Sums of squares for the gap of a qutrit chain with a matrix-product ground state

On an infinite chain with the states |0⟩, |1⟩, |2⟩, Ω has amplitudes ⋯A(s₁)A(s₂)⋯, where
A(0) = [[0,0], [2,2]]
A(1) = [[0,2], [1,−1]]
A(2) = [[2,2], [0,−1]]
In H = Σhᵢ, each h projects 2 adjacent sites on the kernel of their density matrix in Ω. Bound the bulk gap Δ.

All bounds are rounded outwards (lower ones down, upper ones up). The percentage width comes from the printed bounds, as does the percentage after “at least”, which is rounded down.

The entries of A(s₁)A(s₂) give the 2-site states that occur in Ω:
(1,1): 4|10⟩ + 2|11⟩ + 4|20⟩ + 2|21⟩ + 4|22⟩
(1,2): 4|10⟩ − 2|11⟩ − 2|12⟩ + 4|20⟩ + 2|21⟩ + 2|22⟩
(2,1): 4|00⟩ + 2|01⟩ + 4|02⟩ − 2|10⟩ − |11⟩ + 2|12⟩ − 2|20⟩ − |21⟩
(2,2): 4|00⟩ + 2|01⟩ + 2|02⟩ − 2|10⟩ + 3|11⟩ + 3|12⟩ − 2|20⟩ + |21⟩ + |22⟩
They span 4 of 9 dimensions. Products of length 2 span all 2×2 matrices and 3 sites have exactly 4 zero-energy states. So on any longer stretch those differ only by their end indices, and Ω is the infinite chain's only one. The range of h is the orthogonal complement, spanned by these vectors:
|10⟩ − |20⟩
|10⟩ + |12⟩ − |22⟩
|00⟩ − 2|01⟩
|00⟩ + |10⟩ + |11⟩ − |12⟩ − |21⟩ − |22⟩
|00⟩ − 2|02⟩ − |11⟩ + |12⟩ − |21⟩ + |22⟩

The transfer map E(X) = ΣA(s)XA(s)ᵀ is [[4,4,4,8], [0,−2,2,−4], [0,2,−2,−4], [5,3,3,6]] on X₁₁,X₁₂,X₂₁,X₂₂. From (x + 4)(x + 2)(x − 4)(x − 8) = 0 its top eigenvalue is λ = 8, with left eigenvector L = [[5,4], [4,4]] and right R = [[2,−1], [−1,2]]. The next in modulus is 4, so the correlation length is 1.44.

One site has density matrix [[4,2,3], [2,2,2], [3,2,4]]/10. A single mode Σₓe^(ikx)(Oₓ − ⟨O⟩)Ω is orthogonal to Ω, so Δ is at most its energy f/S, where f and S are the Fourier sums over all x of ⟨O₀†HOₓ⟩ and of the connected Cₓ = ⟨O₀†Oₓ⟩:
O | ⟨O⟩ | C₀, C₁, C₂ | f | k | S | Δ ≤
|0⟩⟨0| | 2/5 | 6/25, 1/25, −1/100 | 314/1385 + (109/1385) cos k | 2π/3 | 14/65 | 0.870
|0⟩⟨1| | 1/5 | 4/25, 1/100, 3/800 | 256/1385 + (83/2770) cos k | π | 13/90 | 297/277
|0⟩⟨2| | 3/10 | 31/100, −3/200, 33/800 | 421/1385 − (11/1385) cos k | π | 83/180 | 0.677
|1⟩⟨0| | 1/5 | 9/25, 1/100, 3/800 | 623/1385 − (33/5540) cos k | 0 | 99/250 | 1.13
|1⟩⟨1| | 1/5 | 4/25, 1/100, 1/100 | 195/1108 − (31/5540) cos k | 0 | 27/125 | 0.789
|1⟩⟨2| | 1/5 | 9/25, −11/400, 21/1600 | 0.3886 − (31/1108) cos k | π | 7/15 | 0.893
|2⟩⟨0| | 3/10 | 31/100, −3/200, 33/800 | 378/1385 + (27/554) cos k | π | 83/180 | 0.487
|2⟩⟨1| | 1/5 | 4/25, −11/400, 21/1600 | 0.1829 − (87/5540) cos k | π | 4/15 | 0.745
|2⟩⟨2| | 2/5 | 6/25, 1/25, −1/100 | 0.2727 + (729/5540) cos k | 2π/3 | 14/65 | 0.961
Optimizing a plane wave of one tensor B that replaces the A's on 1, 2, 3, 4, 5 sites (8, 24, 72, 216, 648 parameters, 2 s) gives Δ ≤ 0.125, 0.117, 0.116, 0.116, 0.116 at k = π.

Lower bounds. Let εₘ be the least nonzero level of m consecutive terms with open ends. Terms more than 1 apart commute, so their products are ≥ 0, and ‖h‖ ≤ 1. Squaring the block and adding its translates, as Knabe did, then gives Δ ≥ (mεₘ − 1)/(m − 1), which no length below makes positive. More flexibly, a semidefinite program makes Σᵢⱼhᵢhⱼ/(m − |i − j|) − γΣhᵢ/m + Y⊗1 − 1⊗Y ≥ 0 on the block, where Y acts on the excited states of m − 1 terms, within each class of strings that they connect. Over all translates Y cancels and only distant products are missing, so H² ≥ γH and Δ ≥ γ.
m | largest matrix | εₘ ≥ | unknowns in Y | γ | seconds
2 | 27 | 0.1994 | 15 | fails (≈ −0.22) | 0.01
3 | 81 | 0.1809 | 276 | 0.0684 | 0.08
4 | 243 | 0.1530 | 3003 | 0.102 | 9

What mattered at m = 3. Each version of that inequality is limited by a worst block state (uncertified), whose products at distance 0, 1, … add up to about the best γ, in units of its energy. With Y = 0 it has 30, 51, 19% of its energy on successive terms, whereas Y forces equal shares.
version | products by distance | γ
Y = 0 | 1.000, −1.232, 0.012 | none
no products beyond distance 1 | 1.000, −1.106 | none
full | 1.0000, −0.9608, 0.0292 | 0.0684

So 0.102 ≤ Δ ≤ 0.116, a width of 12% of the upper bound. The level ε₄ exceeds Δ by at least 31%. A ring of 9 sites has gap 0.134 (uncertified), but these bounds are for the infinite chain.